Young-diagram inequalities for an SU(3) strip with four sites, five hexagons and four octagons per cell

For each n ∈ ℤ, the sites aₙ, bₙ, cₙ and dₙ have three states (colours), P swaps two sites, and

H = Σₙ [P(aₙ, bₙ) + P(bₙ, dₙ) + P(cₙ, aₙ₊₁) + P(dₙ, cₙ₊₁) + P(aₙ, aₙ₊₁) + P(dₙ, dₙ₊₁)].

Bound the ground-state energy per cell, e, in exact rationals.

Bounds are rounded outwards (lower ones down, upper ones up), but values after ≈ are rounded to the nearest. The gap and percentages come from the printed bounds.

Averaged over n, let x = ⟨P(aₙ, bₙ) + P(bₙ, dₙ) + P(cₙ, aₙ₊₁) + P(dₙ, cₙ₊₁)⟩/4 and y = ⟨P(aₙ, aₙ₊₁) + P(dₙ, dₙ₊₁)⟩/2, so that e = 4x + 2y. A block here is two groups of sites, with one coupling inside each and one between them. The sum P(A) of all swaps in a group equals Σ(column − row) over the boxes of its Young diagram, which has at most three rows and is written by row lengths. The swaps across are P(A; B) = P(A ∪ B) − P(A) − P(B), and α⊗β → γ gives the diagrams of A, B and A ∪ B. A block's lowest level, averaged over its images under the lattice's symmetries, is a linear inequality on the means, and a linear program combines these.

Single bonds give x ≥ −1 and y ≥ −1, so e ≥ −4 − 2 = −6. Such blocks of three gain nothing in x and y alone.

Blocks of four sites:
- P(a₁, c₁, b₂; a₂) is least for [21]⊗[1] → [211], at −2 − 0 = −2, so 2x + y ≥ −2 (the last optimum had −3).
Then e = 2(2x + y) ≥ −4. An optimal point is x = −2/3, y = −2/3. Such blocks of five or six gain nothing in x and y alone.

Bring in the uncoupled p = ⟨P(aₙ, dₙ) + P(dₙ, aₙ₊₂)⟩/2, which must cancel in the end:
- P(a₁, c₁, b₂, a₃; a₂) is least for [22]⊗[1] → [221], at −2 − 0 = −2, tied with [31]⊗[1] → [311], so x + y ≥ −1 (was −4/3).
- P(a₁, c₁, b₂, d₂, a₃; a₂) is least for [32]⊗[1] → [321], at 0 − 2 = −2, tied with [41]⊗[1] → [411], so 2x + 2y + p ≥ −2.
- 2P(a₁, d₁; b₁) − P(a₁, d₁) is least for [11]⊗[1] → [111], at 2(−3 + 1) − (−1) = −3, tied with [2]⊗[1] → [21], so 4x − p ≥ −3.
Then e = (x + y) + (1/2)(2x + 2y + p) + (1/2)(4x − p) ≥ −1 − 1 − 3/2 = −7/2 = −3.5. An optimal point is x = −3/4, y = −1/4, p = 0.

All two-group blocks of up to six among nine consecutive sites (ordered a₁, b₁, c₁, d₁, a₂, …), with 14 unknowns, stay at −7/2. The uncoupled p was picked with hindsight, by trying subsets of the means in this program's certificate.

From above, take products of antisymmetrized blocks. A swap is −1 inside one, and between blocks its mean is the chance of equal colours. Periods of 1, 2 and 3 cells were searched.
- Single sites, repeated every two cells: give colour 1 to a₁, c₁, d₁, b₂ and colour 2 to b₁, a₂, c₂, d₂. Then x = 0 and y = 0, so e ≤ 0.
- Pairs, repeated every two cells: antisymmetrize a₁b₁ in colours {1, 2}, c₁a₂ in colours {1, 3}, d₁c₂ in colours {1, 3} and b₂d₂ in colours {1, 2}. Then x = (−4×1 + 4×1/4)/8 = −3/8 and y = 1/4, so e ≤ −1.
- Up to three sites, repeated every three cells: antisymmetrize a₁b₁d₁ in a singlet, c₁a₂b₂ in a singlet, c₂a₃b₃ in a singlet and d₂c₃d₃ in a singlet. Then x = (−7×1 + 5×1/3)/12 = −4/9 and y = (5×1/3 − 1)/6 = 1/9, so e ≤ −14/9 ≈ −1.5556.

Numerically, weighted clusters of 9 sites certify e ≥ −3.459 (0.4 s for the best cluster tried), and a matrix-product state of bond dimension 32 certifies e ≤ −2.569 (5 s). The gap between the rational bounds −7/2 and −14/9 is 1.944, about 43% of the best upper bound's depth below the infinite-temperature energy of 2.

The matrix-product state has x = −0.583, y = −0.118 and p = 0.164 (uncertified).

With coupling J on the y bonds, e = 4x + 2Jy. Leaving out the uncoupled pairs, the inequalities above give:

J | optimal x, y | e ≥
0 to 2 | −1, 0 | −4
2 to 4 | 0, −1 | −2J